Density-matrix bounds for H₂AlAsH₂ as it twists about Al–As, (6e, 6o)

The model geometry is Cs, with these bond lengths in Å: Al–As 2.46; Al–H1 1.59; Al–H2 1.59; As–H3, As–H4 1.53. Angles: H1–Al–As 121°, H2–Al–As 120°, H3–As–Al 89°. Dihedrals: H1–Al–As–H3 −45°, H2–Al–As–H3 135°. From there the two halves turn rigidly about Al–As, until the dihedral H1–Al–As–H3 is θ = 0°, 20°, 40°, 55°, 70°, 80° and 90°. At each point H is the Coulomb Hamiltonian of 6 electrons in the 6 natural orbitals of a singlet CASSCF/cc-pVDZ solution, with 22 inner orbitals kept full. This finite model is defined by its integrals in double precision, and its lower bounds say nothing about the continuum.

Orbitals at 40° (main atomic weights; outer means beyond the valence shells):
1: σ(Al–As, As–H4); As 4s 57%, As 4p 18%
2: σ(Al–As, As–H4); As 4p 59%, H4 1s 16%
3: σ(As–H4); As 4p 61%, H4 1s 28%
4: σ*(As–H4); As 4p 41%, H4 1s 36%
5: σ*(Al–As, As–H4); As 4p 32%, Al 3p 14%, Al 3s 12%, non-valence 22%
6: outer As d

E(θ) is H's lowest singlet eigenvalue, in millihartree (mEh) from −2478.405 hartree. The correlation energy will mean its depth below the restricted Hartree–Fock solution of H that is reached from Φ, the closed-shell determinant of these orbitals with most weight in that state. How do the lower bounds hold up along this path, and do MP2 or coupled cluster fall below them?

Energy bounds are rounded outwards (lower ones down, upper ones up), and MP2, CCSD and CCSD(T) energies towards E. The bounds' gaps, and the percentages that follow, come from the printed numbers.

⟨H⟩ is linear in the one- and two-electron density matrices (the moments), so its minimum under conditions that every state obeys is a lower bound, here certified in interval arithmetic. The minimizing moments are called the optimum. With annihilators a, occupations n = a†a and their total N, ⟨B†B⟩ ≥ 0 for any linear combination B of monomials aa (D), a†a† (Q) or a†a (G). For aaa (T1) or a†aa (T2), the three-electron terms cancel in ⟨B†B + BB†⟩ ≥ 0. The moments are spin-invariant, and obey the sum rules ⟨X(N − 6)⟩ = ⟨XS_z⟩ = 0 for X = 1 or a†a.

Full CI gives the trial state Ψ, which is numerically exact, so the gaps below are the lower bounds' own slack.
θ | natural occupations | weight of Φ | correlation energy | E ≤
0° | 1.99 1.97 1.96 0.04 0.02 0.02 | 0.96 | 42.9 | −41.722
20° | 1.99 1.97 1.96 0.04 0.02 0.02 | 0.96 | 42.9 | −42.755
40° | 1.99 1.97 1.96 0.04 0.02 0.02 | 0.96 | 42.6 | −43.088
55° | 1.99 1.97 1.96 0.04 0.02 0.01 | 0.96 | 42.3 | −42.743
70° | 1.99 1.97 1.96 0.04 0.02 0.01 | 0.96 | 42.1 | −41.982
80° | 1.99 1.97 1.96 0.04 0.02 0.01 | 0.96 | 41.9 | −41.352
90° | 1.99 1.97 1.96 0.04 0.02 0.01 | 0.96 | 41.8 | −40.718

Lower bounds, with each gap as a share of the correlation energy:
θ | DQ | DQG | DQG+T1 | DQG+T1+T2
0° | −122.9 (189%) | −50.03 (19%) | −43.082 (3.2%) | −41.826 (0.24%)
20° | −123.8 (189%) | −50.90 (19%) | −44.083 (3.1%) | −42.856 (0.24%)
40° | −123.0 (188%) | −51.02 (19%) | −44.377 (3.0%) | −43.184 (0.23%)
55° | −121.2 (185%) | −50.55 (18%) | −44.011 (3.0%) | −42.836 (0.22%)
70° | −119.2 (183%) | −49.75 (18%) | −43.244 (3.0%) | −42.073 (0.22%)
80° | −117.9 (183%) | −49.15 (19%) | −42.617 (3.0%) | −41.443 (0.22%)
90° | −117.0 (182%) | −48.56 (19%) | −41.992 (3.0%) | −40.809 (0.22%)
mean seconds | 0.1 | 0.2 | 0.4 | 2.3

Next is the DQG optimum, uncertified. An eigenvalue is the least value of a condition's mean square over B with coefficients of norm 1 (– if above −10⁻⁵).
θ | DQG gap | largest difference from Ψ's occupations | T1 eigenvalue | T2 eigenvalue | gap closed by T1
0° | 8.308 | 0.0085 | −0.0085 | −0.011 | 84%
20° | 8.145 | 0.0083 | −0.0084 | −0.011 | 84%
40° | 7.932 | 0.0080 | −0.0081 | −0.010 | 84%
55° | 7.807 | 0.0078 | −0.0079 | −0.010 | 84%
70° | 7.768 | 0.0077 | −0.0078 | −0.010 | 84%
80° | 7.798 | 0.0076 | −0.0078 | −0.010 | 84%
90° | 7.842 | 0.0077 | −0.0078 | −0.010 | 84%

At 0°, where the DQG gap is largest in mEh, Ψ has the leading weights |222000⟩ 0.962, |220200⟩ 0.0079, |211101⟩ 0.0048 (digits are occupations of that point's natural orbitals, in order). The DQG optimum violates T1, for example on orbitals 1 [σ(Al–As, As–H4)], 2 [σ(Al–As)], 3 [σ(As–H4)], 5 [σ*(Al–As, As–H4)] and 6 [outer As d]. Take B₁ = a₅↑a₃↑a₁↑ and B₂ = a₆↑a₂↑a₁↑ (braces are anticommutators).
rounded mean of | Ψ | DQG
{B₁†, B₁} = n₁↑n₃↑n₅↑ + (1−n₁↑)(1−n₃↑)(1−n₅↑) = 1 − n₁↑ − n₃↑ − n₅↑ + n₁↑n₃↑ + n₁↑n₅↑ + n₃↑n₅↑ | 0.0050 | 0.0035
{B₂†, B₂} = n₁↑n₂↑n₆↑ + (1−n₁↑)(1−n₂↑)(1−n₆↑) | 0.0018 | 0.0010
{B₁†, B₂} = [n₁↑ + (1−n₁↑)]a†₃↑a†₅↑a₆↑a₂↑ = a†₃↑a†₅↑a₆↑a₂↑ | −0.0025 | −0.0035
In the last column the cross term's size exceeds the Cauchy–Schwarz limit √(0.0035×0.0010) = 0.0019. For B = B₁ + B₂, ⟨B†B + BB†⟩ = 0.0035 + 0.0010 − 2×0.0035 = −0.0025, against 0.0018 in Ψ. Alone, this 2×2 block gives E ≥ −49.78, closing 3.0% of the gap.

That optimum also violates T2, for example on orbitals 4 [σ*(As–H4)] and 5 [σ*(Al–As, As–H4)]. For B = a†₅↓a₅↑a₄↑, {B†, B} = n₄↑n₅↑(1−n₅↓) + (1−n₄↑)(1−n₅↑)n₅↓ = n₅↓ + n₄↑n₅↑ − n₄↑n₅↓ − n₅↑n₅↓ has the mean 0.0015 in Ψ, but −0.0015 in that optimum. Alone, this inequality gives E ≥ −49.94, closing 1.1% of the gap.

At 40°, Ψ has the leading weights |222000⟩ 0.962, |220200⟩ 0.0066, |211110⟩ 0.0059. The DQG optimum violates T1, for example on orbitals 1, 2 [σ(Al–As, As–H4)], 3 [σ(As–H4)], 5 [σ*(Al–As, As–H4)] and 6 [outer As d]. Take B₁ = a₅↑a₃↑a₁↓ and B₂ = a₆↑a₂↑a₁↓.
rounded mean of | Ψ | DQG
{B₁†, B₁} = n₁↓n₃↑n₅↑ + (1−n₁↓)(1−n₃↑)(1−n₅↑) = 1 − n₁↓ − n₃↑ − n₅↑ + n₁↓n₃↑ + n₁↓n₅↑ + n₃↑n₅↑ | 0.0044 | 0.0018
{B₂†, B₂} = n₁↓n₂↑n₆↑ + (1−n₁↓)(1−n₂↑)(1−n₆↑) | 0.0022 | 0.0007
{B₁†, B₂} = [n₁↓ + (1−n₁↓)]a†₃↑a†₅↑a₆↑a₂↑ = a†₃↑a†₅↑a₆↑a₂↑ | 0.0019 | 0.0025
In the last column the cross term's size exceeds the Cauchy–Schwarz limit √(0.0018×0.0007) = 0.0011. For B = B₁ − B₂, ⟨B†B + BB†⟩ = 0.0018 + 0.0007 − 2×0.0025 = −0.0025, against 0.0028 in Ψ. Alone, this 2×2 block gives E ≥ −50.83, closing 2.4% of the gap.

That optimum also violates T2, for example on orbitals 4 [σ*(As–H4)] and 5 [σ*(Al–As, As–H4)]. For B = a†₅↓a₅↑a₄↑, {B†, B} = n₄↑n₅↑(1−n₅↓) + (1−n₄↑)(1−n₅↑)n₅↓ = n₅↓ + n₄↑n₅↑ − n₄↑n₅↓ − n₅↑n₅↓ has the mean 0.0015 in Ψ, but −0.0014 in that optimum. Alone, this inequality gives E ≥ −50.94, closing 1.0% of the gap.

At 90°, Ψ has the leading weights |222000⟩ 0.964, |220200⟩ 0.0082, |211101⟩ 0.0043. The DQG optimum violates T1, for example on orbitals 1 [σ(Al–As, As–H4)], 2 [σ(Al–As)], 3 [σ(As–H4)], 5 [σ*(Al–As, As–H4)] and 6 [outer As d]. Take B₁ = a₅↑a₃↑a₁↑ and B₂ = a₆↑a₂↑a₁↑.
rounded mean of | Ψ | DQG
{B₁†, B₁} = n₁↑n₃↑n₅↑ + (1−n₁↑)(1−n₃↑)(1−n₅↑) = 1 − n₁↑ − n₃↑ − n₅↑ + n₁↑n₃↑ + n₁↑n₅↑ + n₃↑n₅↑ | 0.0055 | 0.0040
{B₂†, B₂} = n₁↑n₂↑n₆↑ + (1−n₁↑)(1−n₂↑)(1−n₆↑) | 0.0017 | 0.0010
{B₁†, B₂} = [n₁↑ + (1−n₁↑)]a†₃↑a†₅↑a₆↑a₂↑ = a†₃↑a†₅↑a₆↑a₂↑ | 0.0025 | 0.0035
In the last column the cross term's size exceeds the Cauchy–Schwarz limit √(0.0040×0.0010) = 0.0020. For B = B₁ − B₂, ⟨B†B + BB†⟩ = 0.0040 + 0.0010 − 2×0.0035 = −0.0020, against 0.0022 in Ψ. Alone, this 2×2 block, the better of two tried, gives E ≥ −48.35, closing 2.7% of the gap.

MP2, CCSD (iterated from the CISD amplitudes) and CCSD(T) are floating-point values for the same H, on the restricted Hartree–Fock solution that Φ relaxes to.
θ | HOMO–LUMO gap (hartree) | MP2 | CCSD | CCSD(T)
0° | 0.63 | −30.2 | −41.26 | −41.579
20° | 0.63 | −31.2 | −42.30 | −42.614
40° | 0.63 | −31.5 | −42.65 | −42.951
55° | 0.63 | −31.3 | −42.31 | −42.610
70° | 0.63 | −30.5 | −41.55 | −41.852
80° | 0.63 | −29.9 | −40.92 | −41.223
90° | 0.63 | −29.3 | −40.28 | −40.588
All the values shown lie above the upper bounds, and so above E.

One point's lower bound and another's upper bound enclose E(90°) − E(40°), which the trial energies put at 2.37.
conditions | at least | at most | width over that
DQG | −48.56 − (−43.088) = −5.472 | −40.718 − (−51.02) = 10.302 | 666%
DQG+T1 | −41.992 − (−43.088) = 1.096 | −40.718 − (−44.377) = 3.659 | 108%
DQG+T1+T2 | −40.809 − (−43.088) = 2.279 | −40.718 − (−43.184) = 2.466 | 7.9%
DQG+T1+T2 proves that 40° is the lowest of these points in this orbital space, whereas DQG+T1 cannot rule out 20°, 55° or 70°.